Four estimates tested against bounds for two bosons and an impurity on an open chain of three sites

The bonds ⟨ij⟩ are 1–2, 2–3. Two bosons hop with amplitude −t and an impurity with −t′. Two bosons on one site have energy U, and each boson on the impurity's site adds V. On which side of the lowest eigenvalue E₀ do the usual estimates from three moments of a state φ fall?
  (a) t = 2; t′ = 1; U = 2; V = −2; φ is built from a configuration of lowest energy
  (b) t = 2; t′ = 3; U = 6; V = −1; φ is built from a configuration of lowest energy

Bounds are rounded outwards (lower ones down, upper ones up), while estimates and Ritz values are rounded to the nearest. Percentages come from the rounded numbers as printed.

(a) Let ψ depend on the particles' sites, in the order named. No off-diagonal element is positive, so by Perron–Frobenius some ground state is nonnegative and has every symmetry. Up to the site permutation (1 3), and exchanging the bosons, the amplitudes (with their weights) are ψ₁ on [1,1,1] (2), ψ₂ on [1,1,2] (2), ψ₃ on [1,1,3] (2), ψ₄ on [1,2,1] (4), ψ₅ on [1,2,2] (4), ψ₆ on [1,2,3] (4), ψ₇ on [1,3,1] (4), ψ₈ on [1,3,2] (2), ψ₉ on [2,2,1] (2), ψ₁₀ on [2,2,2] (1). The weight w counts the configurations that share an amplitude. H is symmetric for the squared norm Σ wψ², and ⟨H⟩ = Σ wψ(Hψ)/Σ wψ². On the amplitudes, H acts as
  (Hψ)₁ = −2ψ₁ − ψ₂ − 4ψ₄
  (Hψ)₂ = −ψ₁ + 2ψ₂ − ψ₃ − 4ψ₅
  (Hψ)₃ = −ψ₂ + 2ψ₃ − 4ψ₆
  (Hψ)₄ = −2ψ₁ − 2ψ₄ − ψ₅ − 2ψ₇ − 2ψ₉
  (Hψ)₅ = −2ψ₂ − ψ₄ − 2ψ₅ − ψ₆ − 2ψ₈ − 2ψ₁₀
  (Hψ)₆ = −2ψ₃ − ψ₅ − 2ψ₇ − 2ψ₉
  (Hψ)₇ = −2ψ₄ − 2ψ₆ − 2ψ₇ − ψ₈
  (Hψ)₈ = −4ψ₅ − 2ψ₇
  (Hψ)₉ = −4ψ₄ − 4ψ₆ + 2ψ₉ − ψ₁₀
  (Hψ)₁₀ = −8ψ₅ − 2ψ₉ − 2ψ₁₀

φ = (1, 0, 0, 0, 0, 0, 0, 0, 0, 0) has Hφ = (−2, −1, 0, −2, 0, 0, 0, 0, 0, 0) and H²φ = (13, 0, 1, 8, 4, 0, 4, 0, 8, 0). Its means of H, H² and H³ are −4/2, 26/2, −116/2, so its energy is η = −2, with variance σ² = 9 and third central moment κ = 4. In the span of φ and Hφ, the Ritz values are η + y ± √(y² + σ²) with y = κ/(2σ²), here −16/9 ± √(4/81 + 9) ≈ −4.786, 1.230, and φ's squared overlap with the lower state is p = [1 + y/√(y² + σ²)]/2 ≈ 0.537.

For any positive ψ, the lowest level is a weighted average of the entry-by-entry ratios Hψ/ψ, as the overlap of ψ with that nonnegative ground state shows. So the least ratio is a lower bound (Barta), while ⟨H⟩ is an upper bound. ψ = (18, 17, 8, 23, 35, 15, 16, 21, 20, 52) gives Hψ = (−145, −132, −61, −189, −288, −123, −129, −172, −164, −424), with ratios of about −8.06, −7.76, −7.625, −8.22, −8.23, −8.2, −8.06, −8.19, −8.2, −8.15. The least gives E₀ ≥ −288/35 ≥ −8.2286, and ⟨H⟩ = (−5220 − 4488 − 976 − 17388 − 40320 − 7380 − 8256 − 7224 − 6560 − 22048)/(648 + 578 + 128 + 2116 + 4900 + 900 + 1024 + 882 + 800 + 2704) = −5993/734 ≤ −8.1648.

Hence −8.2286 ≤ E₀ ≤ −8.1648, a gap of 1.0% of the trial energy's depth below the best unsymmetrized configuration (at −2). Numerically (uncertified) E₀ ≈ −8.1662, so the lower bound has 98% of the slack.

Set against that enclosure, the estimates from φ (with the Ritz values and p unrounded) are
  Weinstein, η − σ: −5.000, above E₀
  Temple, η − σ²/(β − η) with the upper Ritz value for β: −4.786, above E₀
  Davidson, which multiplies the lower Ritz value's gain on η by 2 − p: −6.076, above E₀
  connected moments, η − σ⁴/κ: −22.250, below E₀
Temple's formula has returned the lower Ritz value, an upper bound: it needs a β that is at most the second level. Weinstein's interval η ± σ always holds some level, but here not the lowest.

(b) Now
  (Hψ)₁ = 4ψ₁ − 3ψ₂ − 4ψ₄
  (Hψ)₂ = −3ψ₁ + 6ψ₂ − 3ψ₃ − 4ψ₅
  (Hψ)₃ = −3ψ₂ + 6ψ₃ − 4ψ₆
  (Hψ)₄ = −2ψ₁ − ψ₄ − 3ψ₅ − 2ψ₇ − 2ψ₉
  (Hψ)₅ = −2ψ₂ − 3ψ₄ − ψ₅ − 3ψ₆ − 2ψ₈ − 2ψ₁₀
  (Hψ)₆ = −2ψ₃ − 3ψ₅ − 2ψ₇ − 2ψ₉
  (Hψ)₇ = −2ψ₄ − 2ψ₆ − ψ₇ − 3ψ₈
  (Hψ)₈ = −4ψ₅ − 6ψ₇
  (Hψ)₉ = −4ψ₄ − 4ψ₆ + 6ψ₉ − 3ψ₁₀
  (Hψ)₁₀ = −8ψ₅ − 6ψ₉ + 4ψ₁₀

φ = (0, 0, 0, 1, 0, 0, 0, 0, 0, 0) has Hφ = (−4, 0, 0, −1, −3, 0, −2, 0, −4, 0) and H²φ = (−12, 24, 0, 30, 6, 21, 4, 24, −20, 48). Its means of H, H² and H³ are −4/4, 120/4, 32/4, so η = −1, with σ² = 29 and κ = 96. The Ritz values are 19/29 ± √(2304/841 + 29) ≈ −4.979, 6.289, and p ≈ 0.647.

ψ = (18, 22, 15, 42, 58, 37, 37, 49, 31, 49) gives Hψ = (−162, −199, −124, −388, −535, −340, −342, −454, −277, −454), with ratios of about −9, −9.05, −8.27, −9.24, −9.22, −9.19, −9.24, −9.27, −8.94, −9.27. The least gives E₀ ≥ −454/49 ≥ −9.2654, and ⟨H⟩ = (−5832 − 8756 − 3720 − 65184 − 124120 − 50320 − 50616 − 44492 − 17174 − 22246)/(648 + 968 + 450 + 7056 + 13456 + 5476 + 5476 + 4802 + 1922 + 2401) ≤ −9.2007.

Hence −9.2654 ≤ E₀ ≤ −9.2007, a gap of 0.79% of the trial energy's depth below the best unsymmetrized configuration (at −1). Numerically E₀ ≈ −9.2021, so the lower bound has 98% of the slack.

Set against that enclosure, the estimates from φ (with the Ritz values and p unrounded) are
  Weinstein: −6.385, above E₀
  Temple: −4.979, above E₀
  Davidson: −6.383, above E₀
  connected moments: −9.760, below E₀